Moment bounds for ions of spin 1 and 3/2 joined by a ligand at 135°

The cluster has seven orbitals and nine electrons, with model parameters in eV:
- ion A: orbitals d₁ and d₂ at ε = −12; U = 8, J = 1
- ligand L: orbitals x and y at ε = −8; U = 4, J = 0.8
- ion B: orbitals d₁, d₂ and d₃ at ε = −18; U = 8, J = 1
Each atom has Σ εᵢnᵢ + U Σ nᵢ↑nᵢ↓, plus Kanamori's (U − 5J/2)nᵢnⱼ − 2J Sᵢ·Sⱼ + J(c†ᵢ↑c†ᵢ↓cⱼ↓cⱼ↑ + h.c.) for each pair of its orbitals. The hopping −t Σσ (c†ᵢσ cⱼσ + h.c.) has t = 1.11 for A(d₁)–L(x); t = −1.11 for B(d₁)–L(x); t = 0.46 for A(d₁)–L(y) and B(d₁)–L(y).

E(S) is this finite model's lowest energy with total spin S, measured from −74 eV, the rounded minimum without hopping. Do high-degree operators on single atoms or bilinears between atoms give the better lower bound?

Bounds are rounded outwards (lower ones down, upper ones up). Gaps and percentages come from the printed numbers, and those marked ≤ are rounded up.

Writing n(s) for n electrons with spin s, the interacting atoms have these lowest energies at and near their fillings:
- A: 1(1/2) at −12; 2(0) at −17; 2(1) at −19; 3(1/2) at −17
- L: 2(0) at −12.8; 2(1) at −14.4; 3(1/2) at −16; 4(0) at −16
- B: 2(0) at −29; 2(1) at −31; 3(1/2) at −36; 3(3/2) at −39; 4(0) at −35; 4(1) at −37

Without hopping, a lowest state has 2(1) on A, 4(0) on L and 3(3/2) on B, at −19 − 16 − 39. With it, numerical eigenvectors give E(1/2) ≤ −1.1125, E(3/2) ≤ −1.0843 and E(5/2) ≤ −1.0321. For certified lower bounds we minimize ⟨H⟩ over symmetric moments that make ⟨X†Y⟩ positive semidefinite for X and Y in one list for the whole cluster, in a state annihilated by Σnᵢ − 9, by the total Sᶻ − S and S⁺, and by operators that lead to an impossible sector. The list always has 1, c, c† and the bilinears within each atom.

One route adds the bilinears between atoms, which gives the D, Q and G conditions. The other makes each interacting atom's density matrix positive, and adds the spin-½ parts of its cubic operators c†cc and quintic ones c†c†ccc, with adjoints, in which just one orbital, a hopping one, appears an odd number of times. For example, with A's orbitals numbered in order, the commutator of c₁↑ with that atom's energy is −12c₁↑ + 8n₁↓c₁↑ + 5n₂↑c₁↑ + 6n₂↓c₁↑ − S⁻₂c₁↓ + c†₁↓c₂↓c₂↑. Spin dressing adds Sᶻc↑ + S⁻c↓, with an ion's spin and another atom's hopping electron.

constraints | moments for each S | seconds | E(1/2) ≥ | E(3/2) ≥ | E(5/2) ≥ | gap/|E(1/2)|
atomic density matrices | 211, 211, 211 | 0.7 | −1.825 | −1.644 | −1.0543 | 64%
those + cubic | 451, 451, 451 | 1.9 | −1.245 | −1.207 | −1.0322 | 12%
those + cubic + quintic | 1335, 1335, 1335 | 24 | −1.218 | −1.186 | −1.0322 | 9.5%
DQG | 359, 359, 359 | 1 | −1.1572 | −1.0877 | −1.0322 | 4.0%
DQG + atomic density matrices | 409, 409, 409 | 2.1 | −1.1300 | −1.0874 | −1.0322 | 1.6%
both routes | 1453, 1453, 1453 | 31 | −1.1187 | −1.0850 | −1.0322 | 0.56%
both + spin dressing | 1807, 1807, 1807 | 54 | −1.1149 | −1.0849 | −1.0322 | 0.22%

For the doublet, which hopping takes down to −1.11 eV, the atomic route leaves 2.4 times the gap that DQG does. The trial states put the quartet 28.2 meV above the doublet, and the table proves at least 27.6 meV. These are some uncertified optimal moments for S = 1/2, each rounded on its own, where a hop is Σσ (c†c + h.c.).

mean of | first row | with cubic | DQG | last row | trial state, symmetrized
electrons in A(d₁) | 1.000 | 1.080 | 1.186 | 1.161 | 1.162
electrons in A(d₂) | 1.158 | 1.156 | 1.040 | 1.001 | 1.000
electrons in L(x) | 1.495 | 1.661 | 1.578 | 1.710 | 1.712
electrons in L(y) | 1.947 | 1.933 | 1.958 | 1.962 | 1.962
electrons in B(d₁) | 1.000 | 1.108 | 1.182 | 1.165 | 1.165
electrons in B(d₂) | 1.200 | 1.031 | 1.027 | 1.000 | 1.000
spin squared on A | 1.802 | 1.679 | 1.693 | 1.791 | 1.792
spin squared on B | 3.050 | 3.430 | 3.306 | 3.452 | 3.456
hop A(d₁)–L(x) | 1.229 | 0.832 | 0.819 | 0.743 | 0.738
hop A(d₁)–L(y) | 0.232 | 0.342 | 0.202 | 0.231 | 0.233
hop L(x)–B(d₁) | −1.229 | −0.798 | −0.795 | −0.738 | −0.734
hop L(y)–B(d₁) | 0.232 | 0.328 | 0.192 | 0.229 | 0.231
spin product of A and B | −1.869 | −2.054 | −1.960 | −2.151 | −2.155

Scaling every hopping changes the comparison as follows, leaving out S = 5/2 (within 1 meV throughout).

S | factor | E(S) ≤ | with cubic | gap | DQG | gap
1/2 | 0.25 | −0.087905 | −0.0896 | 1.9% | −0.087976 | 0.081%
1/2 | 0.5 | −0.3292 | −0.3492 | 6.1% | −0.3306 | 0.43%
1/2 | 2 | −3.3003 | −3.737 | 13% | −3.441 | 4.3%
1/2 | 4 | −8.9247 | −10.045 | 13% | −9.225 | 3.4%
3/2 | 0.25 | −0.087615 | −0.0892 | 1.8% | −0.087621 | ≤0.01%
3/2 | 0.5 | −0.32576 | −0.3439 | 5.6% | −0.32591 | 0.046%
3/2 | 2 | −3.1875 | −3.596 | 13% | −3.2391 | 1.6%
3/2 | 4 | −9.1024 | −9.648 | 6.0% | −9.1305 | 0.31%